Euler–Rayleigh sums for a confined well in four dimensions

A particle in four dimensions is kept in r < 1, with ∂ψ/∂n = −4ψ at r = 1. It has H = p² − λv, with ħ = 1 and v = r(1 − r). Enclose the coupling λ₁ above which it has a negative level. Also bound the next such coupling λ₂ with the same symmetry.

Bounds are rounded outwards (lower ones down, upper ones up). Gaps and percentages come from the rounded numbers as printed.

The lowest state f is radial. Here ∇²f = f″ + 3f′/r, with weight r³. The wall sets f′(1) = −4f(1). The regular solution of −∇²f = λvf is Σ(−λ)ᵏfₖ, with f₀ = 1, and each rⁿ in vfₖ puts rⁿ⁺²/((n + 2)(n + 4)) into fₖ₊₁. With cₖ = fₖ(1) + fₖ′(1)/4, Σ(−λ)ᵏcₖ is entire of order ½ and equals Π(1 − λ/λⱼ). Newton's identities give sₖ = Σλⱼ⁻ᵏ, and sₖ^(−1/k) < λ₁ < sₖ₋₁/sₖ.

Order 1:
  f₁ = r³/15 − r⁴/24
  c₁ = 7/60 − 1/12 = 1/30
  s₁ = c₁ = 1/30
so λ₁ ≥ 30.

Order 2:
  f₂ = r⁶/720 − 13r⁷/7560 + r⁸/1920
  c₂ = 1/288 − 143/30240 + 1/640 = 37/120960
  s₂ = c₁s₁ − 2c₂ = 1/900 − 37/60480 = 151/302400
so λ₁ ≥ 44.7 and λ₁ ≤ 66.8.

Order 3:
  f₃ = r⁹/71280 − 47r¹⁰/1814400 + 271r¹¹/17297280 − r¹²/322560
  c₃ = 13/285120 − 47/518400 + 271/4612608 − 1/80640 = 121/94348800
  s₃ = c₁s₂ − c₂s₁ + 3c₃ = 151/9072000 − 37/3628800 + 121/31449600 = 1619/157248000
so λ₁ ≥ 45.96 and λ₁ ≤ 48.5.

So 45.96 ≤ λ₁ ≤ 48.50, a gap of 5.5% of λ₁ itself. Numerically (uncertified) λ₁ ≈ 46.153. On the same scale the lower bounds 30.00, 44.70 and 45.96 miss it by 35%, 3.1% and 0.42%, and the upper bounds 66.80 and 48.50 by 45% and 5.1%.

Removing the first term from s₂, which works best, gives λ₂ ≥ (151/302400 − 1/48.5²)^(−1/2) ≥ 116, against about 206.5 (uncertified).